The one-dimensional soft-Coulomb model of H₄²⁺

Two electrons on a continuous line repel by w(r) = 1/√(r² + 1), in atomic units. Fixed nuclei of charges 1, 1, 1 and 1 at x = −4.5, −1.5, 1.5 and 4.5 attract each with v(x) = −1/√((x + 4.5)² + 1) − 1/√((x + 1.5)² + 1) − 1/√((x − 1.5)² + 1) − 1/√((x − 4.5)² + 1). E is the lowest singlet. Nuclear repulsion is not included.

Bounds, including those on v and orbital energies, are rounded outwards (lower ones down, upper ones up). Gaps come from the printed numbers.

Cutting the line at ±11 with Neumann conditions can only lower E, and v ≥ −0.401 outside. With one or two electrons out there, their repulsion dropped and the rest bounded as below, the energy is at least −1.603 − 0.401 = −2.004 or −2 × 0.401 = −0.802. So a lower bound for |x| < 11 holds on the whole line, up to −2.004.

At the nuclei, v(1.5) = −1/√37 − 1/√10 − 1 − 1/√10 = −1.797 and v(4.5) = −1/√82 − 1/√37 − 1/√10 − 1 = −1.591. Inside the cuts, orbitals 1 to 3 have energies of at least −1.603, −1.456, −1.278. Dropping w gives E ≥ −2 × 1.603 = −3.206.

A preliminary trial state gives E ≤ −2.82. Bazley's inequality w ≥ P[P(w + c)⁻¹P]⁻¹P − c holds for any projection P and shift c > 0. If P keeps the orbital products with energy under the cutoff −2.82 + c, all others stay at or above −2.82, and a finite matrix gives the bound. For the orbitals (1,1) alone, ⟨w⟩ ≈ 0.543 would become 1/1.530 − 0.2 ≈ 0.454 at c = 0.2. The cutoff −2.62 keeps six singlets and gives −2.823. The final trial state's main configurations in the first eight orbitals have these uncertified weights.
orbitals | energy | in that matrix's lowest state | in the final trial state
(1,1) | −2 × 1.603 = −3.206 | 0.6067 | 0.6011
(2,2) | −2 × 1.456 = −2.912 | 0.2229 | 0.2251
(1,3) | −1.603 − 1.278 = −2.881 | 0.1704 | 0.1734
all others | – | under 0.0005 | 0.0004

Rayleigh–Ritz with walls at ±11 gives upper bounds, and gaps are relative to w's effect, 0.383.
c | cutoff | Neumann states | lower | upper | gap | time
0.2 | −2.62 | 6 | −2.82283 | −2.82210 | 0.19% | 40 ms
0.7 | −2.12 | 15 | −2.82261 | −2.82239 | 0.057% | 40 ms
1.5 | −1.32 | 40 | −2.822541 | −2.822488 | 0.014% | 50 ms
3 | 0.18 | 104 | −2.822526 | −2.822514 | 0.0031% | 60 ms
So −2.822526 ≤ E ≤ −2.822514. Removing one electron leaves H₄³⁺ in [−1.60241, −1.60240], costing 1.220104 to 1.220126.

Moving the four nuclei gives:
spacings | nuclear repulsion | that plus E
2, 2, 2 | 3w(2) + 2w(4) + w(6) = 1.9911 | [−1.44116, −1.44115]
2.5, 2.5, 2.5 | 3w(2.5) + 2w(5) + w(7.5) = 1.6386 | [−1.45057, −1.45056]
3, 3, 3 | 3w(3) + 2w(6) + w(9) = 1.3879128 | [−1.434614, −1.434601]
3.5, 3.5, 3.5 | 3w(3.5) + 2w(7) + w(10.5) = 1.2018 | [−1.40873, −1.40871]
4.5, 4.5, 4.5 | 3w(4.5) + 2w(9) + w(13.5) = 0.9455 | [−1.35660, −1.35659]
So along this path the total has a local minimum between (2, 2, 2) and (3, 3, 3).